Which solvable potential comes closest to a Coulomb-plus-two-thirds-power potential for charmonium?

In the continuum in three dimensions, H = −0.625∇² + V(r), in GeV and GeV⁻¹, for two quarks of mass 1.6, with V(r) = −0.4/r + 0.4r^(2/3). With n radial nodes, bound the levels (n = 0, ℓ = 3), (n = 1, ℓ = 2), (n = 0, ℓ = 4) and (n = 2, ℓ = 3) by pointwise comparison with solvable potentials. Errors, in brackets, are relative to the kinetic energy.

Bounds are rounded outwards (lower ones down, upper ones up). Errors and the gap come from the printed numbers.

Let U be V plus the centrifugal term. If U − W ≥ c everywhere, min–max puts each level above c plus W's level, and U − W ≤ c puts it below. Each c is proved in interval arithmetic, for rounded parameters. Only some of the forms tried are listed. On each side the last is the best, leaving aside any that barely improves on a simpler one. Errors are measured from the middle of the node count's interval.

For n = 0, ℓ = 3, U = −0.4/r + 0.4r^(2/3) + 7.5/r², and a validated node count gives 1.54990 < E < 1.54991, with a kinetic energy near 0.439.
- The Coulomb form, W = 0.625[s(s − 1)/r² − b/r], has the level 0.625[−b²/(2n + 2s)²]. With s = 4 and b = 6.59: W = 7.5/r² − 4.11875/r and U − W ≥ 1.9128, tightest at r ≈ 4.9. Adding 0.625[−(6.59/8)²] ≈ −0.4241 gives E ≥ 1.488 (14%).
- The Pöschl–Teller form, W = 0.625[α²s(s − 1)/sinh²(αr) − α²b(b + 1) sech²(αr)], has the level 0.625[−α²(b − s − 2n)²] if b > s + 2n. With α = 0.13, s = 3.62 and b = 11.3: W = 0.100178975/sinh²(0.13r) − 1.468081875 sech²(0.13r) and U − W ≥ 2.1698, tightest at r ≈ 3.4 and 6.2. Adding 0.625[−(0.13·7.68)²] ≈ −0.623002 gives E ≥ 1.5467 (0.73%).
- From below, the search found no gain from moving s away from 4 in the Coulomb form.
- The oscillator form, W = 0.625[s(s − 1)/r² + b²r²], has the level 0.625[b(4n + 2s + 1)]. With s = 4 and b = 0.158: W = 7.5/r² + 0.0156025r² and U − W ≤ 0.7023, tightest at r ≈ 5.3. Adding 0.625[0.158·9] ≈ 0.8888 gives E ≤ 1.592 (9.6%).
- The trigonometric Rosen–Morse form, W = 0.625[s(s − 1)α²/sin²(αr) − bα cot(αr)], has the level 0.625[−b²/(2n + 2s)² + α²(n + s)²] inside a wall at π/α. With α = 0.18, s = 4.91 and b = 7.04: W = 0.388761525/sin²(0.18r) − 0.792 cot(0.18r) and U − W ≤ 1.38626, tightest at r ≈ 3.6 and 6.4. Adding 0.625[0.8838² − (7.04/9.82)²] ≈ 0.16697 gives E ≤ 1.5533 (0.77%).
- From above, the search found no gain from moving s away from 4 in the oscillator form.
The gap is 1.5%. This is how far the two best curves lie from U:
r | 2.7 | 3.8 | 5.1 | 6.7 | 8.3
probability inside r | 2% | 15% | 49% | 86% | 98%
Pöschl–Teller, below | 0.00700 | 0.00065 | 0.00163 | 0.00085 | 0.01672
trigonometric Rosen–Morse, above | 0.01262 | 0.00028 | 0.00166 | 0.00029 | 0.01595

For n = 1, ℓ = 2, U = −0.4/r + 0.4r^(2/3) + 3.75/r², and a validated node count gives 1.6715 < E < 1.6716, with a kinetic energy near 0.471.
- Coulomb, with s = 3 and b = 6.59: W = 3.75/r² − 4.11875/r and U − W ≥ 1.9128, tightest at r ≈ 4.9. Adding 0.625[−(6.59/8)²] ≈ −0.4241 gives E ≥ 1.488 (39%).
- Pöschl–Teller, with α = 0.13, s = 2.62 and b = 11.8: W = 0.044831475/sinh²(0.13r) − 1.59536 sech²(0.13r) and U − W ≥ 2.2049, tightest at r ≈ 2.5. Adding 0.625[−(0.13·7.18)²] ≈ −0.5445 gives E ≥ 1.660 (2.5%).
- Oscillator, with s = 3 and b = 0.141: W = 3.75/r² + 0.012425625r² and U − W ≤ 0.8079, tightest at r ≈ 6.2. Adding 0.625[0.141·11] ≈ 0.9694 gives E ≤ 1.778 (23%).
- Trigonometric Rosen–Morse, with α = 0.19, s = 3.85 and b = 6.09: W = 0.24756703125/sin²(0.19r) − 0.7231875 cot(0.19r) and U − W ≤ 1.3995, tightest at r ≈ 2.5 and 7.4. Adding 0.625[0.9215² − (6.09/9.7)²] ≈ 0.2844 gives E ≤ 1.684 (2.6%).

For n = 0, ℓ = 4, U = −0.4/r + 0.4r^(2/3) + 12.5/r², and a validated node count gives 1.74166 < E < 1.74167, with a kinetic energy near 0.479.
- Coulomb, with s = 5 and b = 8.61: W = 12.5/r² − 5.38125/r and U − W ≥ 2.15, tightest at r ≈ 5.8. Adding 0.625[−(8.61/10)²] ≈ −0.4633 gives E ≥ 1.686 (12%).
- Pöschl–Teller, with α = 0.11, s = 4.57 and b = 14.1: W = 0.12338143125/sinh²(0.11r) − 1.610131875 sech²(0.11r) and U − W ≥ 2.42603, tightest at r ≈ 4.1. Adding 0.625[−(0.11·9.53)²] ≈ −0.686833 gives E ≥ 1.7391 (0.54%).
- Oscillator, with s = 5 and b = 0.14: W = 12.5/r² + 0.01225r² and U − W ≤ 0.8148, tightest at r ≈ 6.3. Adding 0.625[0.14·11] ≈ 0.9625 gives E ≤ 1.778 (7.6%).
- Trigonometric Rosen–Morse, with α = 0.15, s = 6.2 and b = 9.5: W = 0.453375/sin²(0.15r) − 0.890625 cot(0.15r) and U − W ≤ 1.57034, tightest at r ≈ 4.5 and 7.4. Adding 0.625[0.93² − (9.5/12.4)²] ≈ 0.17372 gives E ≤ 1.7441 (0.51%).

For n = 2, ℓ = 3, U = −0.4/r + 0.4r^(2/3) + 7.5/r², and a validated node count gives 2.1133 < E < 2.1134, with a kinetic energy near 0.567.
- Coulomb, with s = 4 and b = 10.7: W = 7.5/r² − 6.6875/r and U − W ≥ 2.36, tightest at r ≈ 6.7. Adding 0.625[−(10.7/12)²] ≈ −0.4969 gives E ≥ 1.863 (44%).
- Pöschl–Teller, with α = 0.093, s = 3.51 and b = 18.7: W = 0.0476240968125/sinh²(0.093r) − 1.99137819375 sech²(0.093r) and U − W ≥ 2.7778, tightest at r ≈ 3.2 and 10. Adding 0.625[−(0.093·11.19)²] ≈ −0.6769 gives E ≥ 2.100 (2.4%).
- Oscillator, with s = 4 and b = 0.111: W = 7.5/r² + 0.007700625r² and U − W ≤ 1.0633, tightest at r ≈ 8.8. Adding 0.625[0.111·17] ≈ 1.1794 gives E ≤ 2.243 (23%).
- Trigonometric Rosen–Morse, with α = 0.14, s = 5.35 and b = 9.83: W = 0.285088125/sin²(0.14r) − 0.860125 cot(0.14r) and U − W ≤ 1.7471, tightest at r ≈ 3.3 and 10. Adding 0.625[1.029² − (9.83/14.7)²] ≈ 0.3823 gives E ≤ 2.130 (2.9%).

By these comparisons, the step from (n = 0, ℓ = 3) up to (n = 1, ℓ = 2) is between 0.106 and 0.138, which proves their order.